Bosons with pair hopping on the triangular lattice at filling 1

Each site of the infinite triangular lattice holds any number of bosons, n = b†b. A site has 6 neighbours.
H = −Σ_⟨ij⟩ K_ij + Σ u_i, with K_ij = b_i†b_j + ½b_i†²b_j² + h.c. and u = 10n(n − 1).
Bound e, the lowest energy per site at mean density ⟨n⟩ = 1.

Bounds and percentage ranges are rounded outwards (lower ends down, upper ends up). Gaps and other percentages come from the printed numbers.

Anderson's bound writes H as a sum of overlapping cluster Hamiltonians h, each at least its lowest level. Single bonds need no chemical potential here. Each h conserves N = Σ n, so small N can be diagonalized (levels at or near the minimum are rounded down, to certified floors). For the tail of large N, h is bounded by a sum of one-site floors, since K_ij ≤ κ_i + κ_j with κ = ½n + ½n².
A bond has h = −K₁₂ + (1/6)(u₁ + u₂). On |1, 1⟩, |2, 0⟩ (symmetrized) it is [0, −2; −2, 7/3]. For N = 0…2 the lowest levels are 0, −1, −1.1488. For whole n the floor is (7/6)n² − (13/6)n ≥ n − 2 on each end, so h ≥ N − 4, which is at least −1 from N = 3 on. So e ≥ 3 × (−1.1488) ≥ −3.447.

For the star of bonds around a site, let h be 0.57u − 2.97n at the centre, plus the mean of 0.43u − n − 3K over its 6 neighbours. For N = 0…10 the lowest levels are 0, −3.43, −4.249, −4.893, −5.391, −5.744, −5.939, −5.9427, −5.702, −5.243, −4.586, and none is below −3.742 from there to N = 15. For whole n the floor is 4.2n² − 10.17n ≥ n − 6.97 on the centre and (7/15)n² − (17/15)n ≥ n − 2.4 on each of 6 tips, so h ≥ N − 21.37, which is at least −5.37 from N = 16 on. The stars add up to H with u replaced by u − 3.97n, so e ≥ 3.97 − 5.9427 ≥ −1.973.

Trial states bound e from above. The best Gutzwiller product of one-site states that was found has probabilities P(0), P(1), … ≈ 0.179, 0.660, 0.145, 0.015, 0.001, <0.001, … with |⟨b⟩| = 0.87. From its unrounded amplitudes, on-site energy 3.937 and hopping −5.349 give e ≤ −1.412. Products of clusters of 2 sites, holding 1/6 of the bonds, give −1.434. Those of 3 sites, holding 1/3 of the bonds, give −1.462. Those of 4 sites, holding 5/12 of the bonds, give −1.478.

In the table, a cluster's bonds first have equal weights within a class, each with its share of its ends. Then each u, n and bond gets its own weight. The chemical potential is optimized for every entry. Sectors up to the listed N are certified one by one, on symmetric states, which hold the lowest level by Perron–Frobenius. A double star is a bond and every bond that touches it. A star's rim is the bonds among its tips. An asterisk means that the tail's floor is reached, so a higher N could do better. Gaps from the reweighted bounds to −1.478 are relative to T = 5.31, the size of the hopping energy in the cluster product.
clusters | sites | N ≤ | states in the largest sector | e ≥ (equal) | e ≥ (reweighted) | gap | seconds
bonds | 2 | 24 | 13 | −3.447 | −3.447 | 37% | 0.06
triangles | 3 | 6 | 7 | −2.751 | −2.751 | 24% | 0.03
two triangles on one bond | 4 | 8 | 55 | −2.432 | −2.408 | 18% | 0.1
stars | 7 | 15 | 498 | −1.995 | −1.973 | 9.3% | 0.7
stars with their rims | 7 | 15 | 4866 | −2.044 | −1.973 | 9.3% | 2
double stars | 10 | 17 | 74047 | −2.464* | −2.048* | 11% | 38

Once averaged over the lattice's symmetries, a state has the same ⟨n⟩, ⟨u⟩ and ⟨K⟩ throughout each class, and reweighting exploits that. The optimum of the equally weighted stars with their rims has these uncertified averages:
part | averages | its best share of the class's u or K
α: 1 site of degree 6 | ⟨n⟩ = 1.00, ⟨u⟩ = 3.50 | 0.56
β: 6 sites of degree 3 | ⟨n⟩ = 1.00, ⟨u⟩ = 3.20 | 0.44
6 bonds α–β | ⟨K⟩ = 1.76 | 0.98
6 bonds β–β | ⟨K⟩ = 1.78 | 0.02
After reweighting, ⟨u⟩ = 3.43 on sites and ⟨K⟩ = 1.80 on bonds. Leaving the weights of n, of u or of the bonds unoptimized gives −2.020, −2.044 or −2.040. With all weights free, also making equivalent sites agree on every P(n) up to n = 4 adds nothing visible. At the reweighted optimum (−1.973) the 7-site cluster has N = 7, and P(n) ≈ 0.160, 0.692, 0.137, 0.011, <0.001, … on a site of degree 6, against 0.175, 0.666, 0.144, 0.014, 0.001, <0.001, … in the cluster product. Thus −1.973 ≤ e ≤ −1.478, and the Gutzwiller bound is too high by 1.2% to 11% of T.

With the hopping scaled by s, using reweighted stars with their rims:
s | e ≥ | Gutzwiller e ≤ | its largest |⟨b⟩|
1/4 | −0.048 | 0.000 | 0
1/2 | −0.259 | 0.000 | 0
3/4 | −0.847 | −0.315 | 0.70
5/4 | −3.473 | −2.908 | 0.93
As e is concave in s, the true hopping energy at s = 1 is at least (−3.473 + 1.478)/0.25 = −7.98 and at most (−1.478 + 0.847)/0.25 = −2.524.